Is there a gap in a qubit chain with the move 011 ↔ 110?

Each site of an infinite chain has the states |0⟩, |1⟩, and H = Σhᵢ, where hᵢ acts on 3 consecutive sites as P₁ + P₂, with orthogonal projectors on
P₁: 2|011⟩ − 3|110⟩
P₂: |010⟩
Bound Δ, the infimum of the positive spectrum over all finite defects and domain walls between zero-energy states.

All bounds are rounded outwards (lower ones down, upper ones up). The percentage width comes from the printed bounds, as does the percentage after “at least”, which is rounded down.

The moves conserve the count N(1). Up to period 3, the repeating patterns on which no term acts are 0 and 1.

Upper bounds. H maps a finite defect in such patterns only to other shapes and positions of it, and any positive level among these is at least Δ (z is the Bloch phase per step, tried at ±1). A search of hundreds of defects for low levels gave these examples:
- …000 1 000… cannot move. On it H = 1.
- …111 0 111… only hops, in steps of 2. On it 13H = 13 − 6z − 6z⁻¹. At z = 1 this is 1/13.

On 4 sites, h₁+h₂ splits the strings on which it acts into connected classes:
0010 (and 3 more with this spectrum): 1
0011 0110 1100: [[4,−6,0], [−6,13,−6], [0,−6,9]]/13, eigenvalues 0, 7/13, 19/13
0111 1101 (and 1 more with this spectrum): [[4,−6], [−6,9]]/13, eigenvalues 0, 1

On 5 sites, h₁+h₂+h₃ has these classes:
00010 (and 7 more with this spectrum): 1
00011 00110 01100 11000: [[4,−6,0,0], [−6,13,−6,0], [0,−6,13,−6], [0,0,−6,9]]/13, characteristic polynomial x(x − 1)(169x² − 338x + 97), eigenvalues 0, (13 − 6√2)/13, 1, (13 + 6√2)/13
00111 01101 11001 (and 2 more with this spectrum): [[4,−6,0], [−6,13,−6], [0,−6,9]]/13, eigenvalues 0, 7/13, 19/13
01010: 2
01011 01110 11010: [[17,−6,0], [−6,13,−6], [0,−6,22]]/13, eigenvalues 7/13, 19/13, 2
10111 11101: [[4,−6], [−6,9]]/13, eigenvalues 0, 1

A short certificate, checked exactly, is M = 0.1{h₁,h₂} + 0.35{h₂,h₃} + 0.36{h₃,h₄} + 0.19{h₄,h₅} + 0.25{h₁,h₃} + 0.52{h₂,h₄} + 0.23{h₃,h₅} + 0.4{h₁,h₄} + 0.6{h₂,h₅} + {h₁,h₅} + ΣᵢΣ_P aᵢ(P) Pᵢ ≥ 0, where h = ΣP:
projector | a₁, a₂, a₃, a₄, a₅ | 1 − Σa
P₁ | 0.08, 0.23, 0.3, 0.26, 0.09 | 0.04
P₂ | 0.2, 0.4, 0.2, 0.15, 0.01 | 0.04
The anticommutators have total weight 1 at each distance up to 4, as in H², and farther terms commute and have products ≥ 0. So the translates of M add up to at most H² − 0.04H, and Δ ≥ 0.04.

Lower bounds. Let εₘ be the least nonzero level of m consecutive terms with open ends. Terms more than 2 apart commute, so their products are ≥ 0, and ‖h‖ ≤ 1. Squaring the block and adding its translates, as Knabe did, then gives Δ ≥ (mεₘ − 2²)/(m − 2), which no length below makes positive. More flexibly, a semidefinite program makes Σᵢⱼhᵢhⱼ/(m − |i − j|) − γΣhᵢ/m + Y⊗1 − 1⊗Y ≥ 0 on the block, where Y acts on the excited states of m − 1 terms, within each class of strings that they connect. Over all translates Y cancels and only distant products are missing, so H² ≥ γH and Δ ≥ γ.
m | largest matrix | εₘ ≥ | in the class of | unknowns in Y | γ | seconds
3 | 4 | 0.3472 | 00011 | 9 | 0.0769230 | 0.04
4 | 6 | 0.2532 | 000011 | – | not run | <0.01
5 | 10 | 0.2005 | 0000011 | – | not run | 0.02
6 | 15 | 0.1683 | 00000011 | – | not run | 0.03
7 | 21 | 0.1471 | 000000011 | – | not run | 0.06
8 | 35 | 0.1325 | 0000000011 | – | not run | 0.1
9 | 56 | 0.1221 | 00000000011 | – | not run | 0.2

What mattered at m = 3. Each version of that inequality is limited by a worst block state (uncertified), whose products at distance 0, 1, … add up to about the best γ, in units of its energy. With Y = 0 it has 50, ≈0, 50% of its energy on successive terms (averaged over degenerate states), whereas Y forces equal shares.
version | % of its energy in the leading parts of h | products by distance | γ
Y = 0 | P₁: 68, P₂: 32 | 1.000, ≈0, −1.385 | none
full | P₁: 100 | 1.0000, −0.3983, −0.5248 | 0.0769230

So 0.0769230 ≤ Δ ≤ 1/13, a width of under 0.001% of the upper bound. The level ε₉ exceeds Δ by at least 58%.